Do 6dσ and 6hσ cross in FB¹³⁺?

An electron in ℝ³ has H = −½Δ − 9/r_A − 5/r_B in atomic units, with A and B fixed R apart. In ξ = (r_A+r_B)/R and η = (r_B−r_A)/R, the level 6dσ has axial angular momentum m = 0, 3 nodes in ξ and 2 nodes in η, and 6hσ has m = 0, no node in ξ and 5 nodes in η (the names are those of the united atom). Are their energies E(R) ever equal?

Bounds are rounded outwards (lower ones down, upper ones up). The column "apart by at least" and the percentage come from the printed bounds.

6dσ starts from charge 14's 6d as −49/18 − (7/9)R². 4sσ, 5pσ and 6dσ never cross, so at large R they end at −81/32 (n = 4 on A), −81/50 (n = 5 on A) and −9/8 (n = 6 on A), 6dσ with parabolic numbers n₁ = 3, n₂ = 2. There it is about −9/8 − 5/R + 5/R².
6hσ starts from charge 14's 6h as −49/18 − 0.06346R². The levels 1sσ, 2pσ, … differ only in η nodes and never cross. At large R the first 5 go to A's n = 1 to 3 and B's n = 1 to 2, so 6hσ ends at −81/32 on A, with n = 4 and parabolic numbers n₁ = 0, n₂ = 3. There it is about −81/32 − 5/R − 10/R².
These series put 6dσ lower at small R and 6hσ lower at large R.

With E = −2p²/R², 2r_Ar_B(H−E) is the sum of X = −∂(ξ²−1)∂ + p²(ξ²−1) − 14Rξ on ξ > 1 and Y = −∂(1−η²)∂ + p²(1−η²) − 4Rη on |η| < 1. 6dσ pairs X's fourth eigenvalue α with Y's third β, and 6hσ the lowest with the sixth. As α + β grows with p and vanishes at the level, a level is above a trial energy exactly when its α + β > 0 there. On Laguerre and Legendre series, X and Y are diagonal plus a sum of squares. Dropping the squares beyond a cut gives exact floors under α and β, and zeroing the coefficients beyond it gives ceilings.
At R = 1.2 and p = 1.45, 6dσ has α ≤ −7.8 and β ≤ 7.6, so α + β ≤ −0.2; 6hσ has α ≥ −30.2 and β ≥ 31.1, so α + β ≥ 0.9. So 6dσ < −2(1.45/1.2)² < 6hσ.
At R = 2 and p = 2.4, 6dσ has α ≥ −8 and β ≥ 10, so α + β ≥ 2; 6hσ has α ≤ −34.7 and β ≤ 33.2, so α + β ≤ −1.5. So 6hσ < −2(2.4/2)² < 6dσ.
Hence they cross between 1.2 and 2. At 2, cuts at N Laguerre and L Legendre terms give:
N | L | 6hσ | 6dσ | apart by at least | time
5 | 7 | [−3.31, −3.03] | [−2.68, −2.65] | 0.35 | 6 ms
5 | 9 | [−3.068, −3.064] | [−2.674, −2.653] | 0.39 | 6 ms

Bisecting [1.2, 2], with cuts that enclose each level to 1/30 of their difference before rounding:
R | 6dσ | 6hσ | lower | N, L (each the larger of the two levels')
1.5 | [−2.853, −2.852] | [−2.888, −2.887] | 6hσ | 6, 9
1.4 | [−2.889, −2.888] | [−2.864, −2.862] | 6dσ | 6, 9
1.45 | [−2.8703, −2.8701] | [−2.8749, −2.8748] | 6hσ | 6, 10
1.42 | [−2.882, −2.880] | [−2.868, −2.867] | 6dσ | 6, 9
1.44 | [−2.8738, −2.8737] | [−2.8724, −2.8723] | 6dσ | 6, 10
1.445 | [−2.8720, −2.8719] | [−2.8737, −2.8735] | 6hσ | 6, 10
1.442 | [−2.87306, −2.87305] | [−2.87289, −2.87287] | 6dσ | 7, 10
A crossing lies in [1.442, 1.445], a range of 0.21%. The product RE falls as R grows, by the virial theorem, so the energy there is between 1.445×(−2.872)/1.442 ≥ −2.878 and 1.442×(−2.873)/1.445 ≤ −2.867, using long cuts for 6dσ's floor at 1.445 and its ceiling at 1.442.

There, uncertified, 6dσ has kinetic energy 2.35, ⟨ξ⟩ = 2.60 and ⟨η⟩ = −0.30 in its eigenfunctions of X and Y, and 6hσ has 3.22, 3.06 and −0.05, so the slopes differ by 0.87/1.44 ≈ 0.60. Both have m = 0, yet the non-crossing rule fails, because α is a further conserved quantity: about −8.17 for 6dσ and −31.6 for 6hσ.

Since RE falls, on a stretch [x, y] the difference 6dσ − 6hσ is at least (y × 6dσ's floor at y − x × 6hσ's ceiling at x)/y:
on [2.9, 4], (2.9×3.7 − 4×2.2)/4 ≥ 0.482;
on [2.39, 2.9], (2.39×3.3 − 2.9×2.4)/2.9 ≥ 0.319;
on [2.11, 2.39], (2.11×3.12 − 2.39×2.54)/2.39 ≥ 0.214;
on [2, 2.11], (2×3.06 − 2.11×2.64)/2.11 ≥ 0.260.
That excludes a crossing from 2 to 4.